A semiclassical series with a proved remainder for a deep well on the line

(a) A particle on the line has H = −d²/dx² + V with V = g²F² and F = e^(2x) − e^x + 2 − 2e^(−x) (ħ²/2m = 1). E₀ is its lowest energy. Enclose E₀ for every g > 0.
(b) As in (a), with F = e^(2x) − e^x + 4 − 4e^(−x).

Bounds are rounded outwards (lower ones down, upper ones up). Percentage gaps come from the rounded numbers as printed.

(a) Put y = e^(−x) > 0, so that y′ = −y.

If exp(−∫W) decays, E₀ lies between the extremes of the local energy U = V + W′ − W². With W = gF + W₁, U = g(F′ − 2FW₁) + A, where A = W₁′ − W₁². F grows while the corrections stay bounded, so the decay is assured.

Here F′ = 2y − 1/y + 2/y², which is 3 where F = 0. W₁ = −(2y² − y − 2)/(2(2y² + 1)) makes the bracket equal to that everywhere, and A = −(4y⁴ − 8y³ − 31y² + 6y + 4)/(4(2y² + 1)²). Now
  (2y² + 1)²(A + 17/16) = 13y⁴/4 + 2y³ + 12y² − 3y/2 + 1/16 = 9(y − 1/12)² + 13y⁴/4 + 2y³ + 3y² ≥ 0
  (2y² + 1)²(3/4 − A) = 4y⁴ − 2y³ − 19y²/4 + 3y/2 + 7/4 = (y − 1)²(4y² + 6y + 5/4) + 2(y − 1/2)² ≥ 0
so 3g − 17/16 ≤ E₀ ≤ 3g + 3/4.

At three couplings, the last bounds on E₀ and their gap as a share of the energy itself are
g | lower | upper | numerical (uncertified) | gap
1 | 1.93 | 3.75 | 3.58 | 51%
4 | 10.93 | 12.75 | 12.65 | 14%
16 | 46.93 | 48.75 | 48.68 | 3.7%

(b) Here F′ = 4y − 1/y + 2/y², which is 5 where F = 0. W₁ = −(4y² − y − 2)/(2(4y² + 1)) makes the bracket equal to that everywhere, and A = −(16y⁴ − 16y³ − 63y² + 6y + 4)/(4(4y² + 1)²). Now
  (4y² + 1)²(A + 9/8) = 14y⁴ + 4y³ + 99y²/4 − 3y/2 + 1/8 = (9/2)(y − 1/6)² + 14y⁴ + 4y³ + 81y²/4 ≥ 0
  (4y² + 1)²(3/4 − A) = 16y⁴ − 4y³ − 39y²/4 + 3y/2 + 7/4 = y(y − 2/3)²(16y + 52/3) + (25/4)(y − 67/135)² + 307/1458 ≥ 0
so 5g − 9/8 ≤ E₀ ≤ 5g + 3/4.

At three couplings, the last bounds on E₀ and their gap as a share of the energy itself are
g | lower | upper | numerical (uncertified) | gap
1 | 3.87 | 5.75 | 5.51 | 34%
4 | 18.87 | 20.75 | 20.53 | 9.2%
16 | 78.87 | 80.75 | 80.53 | 2.3%